N–H stretches of the ethylammonium ion with 2 quanta

In the ethylammonium ion (SMILES CC[NH3+]), take 3 N–H bonds that share their N atom, namely those of the NH₃ group, and no other motion. With Δrᵢ a bond's extension and Morse parameters a = (2.12, 2.13, 2.13) Å⁻¹, let xᵢ = aᵢΔrᵢ ∈ ℝ, pᵢ = −i∂/∂xᵢ and yᵢ = 1 − exp(−xᵢ). Masses, angles and B3LYP/def2-SVP force constants, rounded, give in cm⁻¹

H = 80.6p₁² + 81.3(p₂² + p₃²) − 3.24(p₁p₂ + p₁p₃) − 3.15p₂p₃ + 37100y₁² + 36600(y₂² + y₃²) + 290(y₁y₂ + y₁y₃) + 310y₂y₃.

With eigenvalues E₀ ≤ E₁ ≤ … counted by multiplicity, enclose the cluster E₄ to E₉, in which the bonds share 2 quanta. All claims are about this model, not about experiment.

Bounds, including derived ones and the highest Ritz value, are rounded outwards (lower ones down, upper ones up), and the fraction paid for each cross term is rounded up. Percentages come from the printed numbers.

Uncoupled, the Morse levels are 3458.474(v + ½) − 80.6(v + ½)² for bond 1 and 3449.974(v + ½) − 81.3(v + ½)² for bonds 2, 3. In products of those states the cluster's diagonal energies are 11553.5 for |200⟩; 11705.5 for |110⟩, |101⟩; 11532.4 for |020⟩, |002⟩; 11695.7 for |011⟩. Moving one quantum gives elements such as ⟨200|H|110⟩ = −35.1, ⟨110|H|101⟩ = −24.3, ⟨110|H|011⟩ = −25.8 and ⟨020|H|011⟩ = −33.0; for harmonic bonds 1 and 2 with a single quantum it would be −1.62·21.34 + 145/21.34 = −27.8, where 21.34 is the geometric mean of √(37100/80.6) and √(36600/81.3). The eigenvalues of this block are the usual local-mode estimate, and are not bounds.

To count levels, pay for each cross term out of its two squares (2|ab| ≤ a² + b²). That leaves (0.958, 0.959, 0.959) of the pᵢ² terms and (0.992, 0.991, 0.991) of the yᵢ² terms, so H is at least a sum of Morse oscillators with levels 3371.499(v + ½) − 77.2148(v + ½)² for bond 1 and 3363.272(v + ½) − 77.9667(v + ½)² for bonds 2, 3. It gives E₄ ≥ 11249.4, which is 251 too low. But it has just 10 states with at most 2 quanta, and the lowest of the others, |003⟩, proves E₁₀ ≥ 14144.9.

That is 2409 above the highest Ritz value in those 10 products, 11735.86, so Temple's inequality, with that Ritz vector's variance, gives E₉ ≥ 11732.32. For the other levels it would divide by spacings inside the cluster. Lehmann's method needs only the outer gap: if (H − λ)(H − 14144.9) is negative on a j-dimensional space, then E_(10−j) > λ. The table gives the distance between Lehmann's and Ritz's bounds before rounding, for three levels and for the widest in the cluster, which is also given relative to the cluster's spread of 234.

quanta in the basis | functions | E₀ | E₄ | E₉ | widest | widest/spread | time
≤ 2 | 10 | 0.051 | 5.8 | 3.5 | 5.8 | 2.5% | 40 ms
≤ 4 | 35 | 0.00050 | 0.92 | 0.48 | 0.92 | 0.39% | 60 ms
≤ 6 | 84 | 1.0×10⁻⁵ | 0.014 | 0.0091 | 0.014 | 0.0060% | 100 ms
≤ 8 | 165 | 6.1×10⁻⁷ | 0.00043 | 0.00027 | 0.00043 | 0.00018% | 400 ms

The best enclosures are 5118.17899 ≤ E₀ ≤ 5118.17900 and the following. The last column is the Ritz state's weight on products with all quanta in one bond, uncertified.

level | enclosure | block's eigenvalue | which is | weight
E₄ | [11500.6538, 11500.6544] | 11502.88 | too high | 0.83
E₅ | [11525.6563, 11525.6568] | 11527.42 | too high | 0.97
E₆ | [11541.4641, 11541.4646] | 11543.28 | too high | 0.95
E₇ | [11681.5624, 11681.5628] | 11683.14 | too high | 0.18
E₈ | [11731.0473, 11731.0477] | 11732.35 | too high | 0.04
E₉ | [11734.5414, 11734.5418] | 11735.85 | too high | 0.03

The same calculation encloses the lower clusters. The lowest 3 levels of a cluster span [81.372, 81.373] with 1 quantum and [40.809, 40.811] with 2. So for these N–H bonds the span provably shrinks from 1 to 2 quanta.

Gaps and ratios use the printed bounds unless stated. Intermediate decimals and uncertified values are each rounded from full precision.